Rydberg blockade on a king's graph with vacancies (18 atoms), at detuning Δ = 0.5

18 atoms sit on a square grid of spacing 1 (dots are empty):
  1  .  .  .  .
  2  3  4  5  6
  7  .  8  .  .
  9 10 11 12 13
 14 15 16 17 18
A radius of 1.6 blockades 37 pairs. No such pair may be doubly excited. In units of half the Rabi frequency, H = −Σ σˣᵢ − Δk on the allowed configurations, where k counts excited atoms and Δ = 0.5. Bound the lowest energy E₀.

Bounds, including those on Hψ/ψ, ⟨k⟩ and the cliques' levels, are rounded outwards (lower ones down, upper ones up). Widths come from the printed bounds.

Keeping the blockade only inside the cliques {1,2,3}, {4,5,8}, {6}, {7}, {9,10,14,15}, {11,12,16,17}, {13,18} enlarges the space, which can only lower the energy. Each clique is then a superatom whose drive grows as √size, with lowest level −(0.5 + √(0.25 + 4×4))/2 > −2.266, −(0.5 + √(0.25 + 4×3))/2 = −2, −(0.5 + √(0.25 + 4×2))/2 > −1.687 and −(0.5 + √(0.25 + 4×1))/2 > −1.281, so E₀ ≥ −2×2.266 − 2×2 − 1.687 − 2×1.281 = −12.781.

Off-diagonal elements are ≤ 0, so E₀ ≥ min Hψ/ψ for any ψ > 0 (Barta). The N(k) configurations with k excitations leave at most F(k) atoms free to be excited. Take ψ = 0.74ᵏ. Then Hψ/ψ (last column) is lowest for an excited set that leaves the most free:
k | N | such a set | its free atoms | F | −k/0.74 − 0.5k − 0.74F ≥
0 | 1 | {} | {1…18} | 18 | −13.32
1 | 18 | {6} | {1,2,3,4,7…18} | 16 | −13.7
2 | 116 | {1,6} | {4,7…18} | 13 | −13.33
3 | 338 | {1,4,6} | {7,9…18} | 11 | −13.7
4 | 456 | {1,4,6,7} | {11…18} | 8 | −13.33
5 | 264 | {1,4,6,7,14} | {11,12,13,16,17,18} | 6 | −13.7
6 | 67 | {1,4,6,7,11,14} | {13,18} | 2 | −12.59
7 | 6 | {1,4,6,7,11,13,14} | {} | 0 | −12.96
So this ψ gives E₀ ≥ −13.70. From above, ψ = 0.65ᵏ weights the rows by N×0.4225ᵏ ≈ 1, 7.61, 20.7, 25.5, 14.5, 3.55, 0.381, 0.0144. The unrounded weights give ⟨k⟩ ≥ 2.780, so E₀ ≤ −(0.5 + 2/0.65)⟨k⟩ ≤ −9.94.

Now let ψ be any function of k. Barta gives E₀ ≥ −13.41 if every ratio r(k) = ψ(k+1)/ψ(k) has F(k)r(k) ≤ 13.41 − 0.5k − k/r(k−1). Rounding each down:
  r(0) = 13.41/18 → 0.745
  r(1) = (13.41 − 0.5 − 1/0.745)/16 → 0.722
  r(2) = (13.41 − 1 − 2/0.722)/13 → 0.741
  r(3) = (13.41 − 1.5 − 3/0.741)/11 → 0.714
  r(4) = (13.41 − 2 − 4/0.714)/8 → 0.725
  r(5) = (13.41 − 2.5 − 5/0.725)/6 → 0.668
  r(6) = (13.41 − 3 − 6/0.668)/2 → 0.713
and finally 13.41 − 3.5 − 7/0.713 ≈ 0.092 ≥ 0. This is a tridiagonal eigenproblem with squared off-diagonals (k+1)F(k) = 18, 32, 39, 44, 40, 36, 14. Rayleigh's upper bound replaces F(k) by its mean (k+1)N(k+1)/N(k), giving 18, 2²×116/18 ≈ 25.8, 3²×338/116 ≈ 26.2, 4²×456/338 ≈ 21.6, 5²×264/456 ≈ 14.5, 6²×67/264 ≈ 9.14, 7²×6/67 ≈ 4.39.

Barta's and Rayleigh's bounds, each optimized separately, with parameters counted after symmetry and widths relative to the 7.0828 that driving provably gains below −3.5:
  ψ(k), from the two tridiagonal eigenvalues (7 parameters): [−13.4022, −9.9961], 48%
  a factor per excited atom (17 parameters, 0.1 s): [−11.8128, −10.5461], 18%
  × a function of k (23 parameters, 0.1 s): [−11.3875, −10.5544], 12%
  × a factor per free atom (36 parameters, 0.4 s): [−10.7218, −10.5805], 2.0%
  × pair factors at distance 2 in the blockade graph (70 parameters, 1 s): [−10.6740, −10.5812], 1.3%
  eigenvector (all 1266 configurations): [−10.5829, −10.5828]

Elsewhere ψ(k) gives [−4.01, −3.61] at Δ = −4, [−11.50, −8.67] at Δ = 0, [−20.41, −16.33] at Δ = 2 and [−140.71, −140.21] at Δ = 20. For large Δ the ends approach −7Δ − 14/Δ and −7Δ − 4.39/Δ.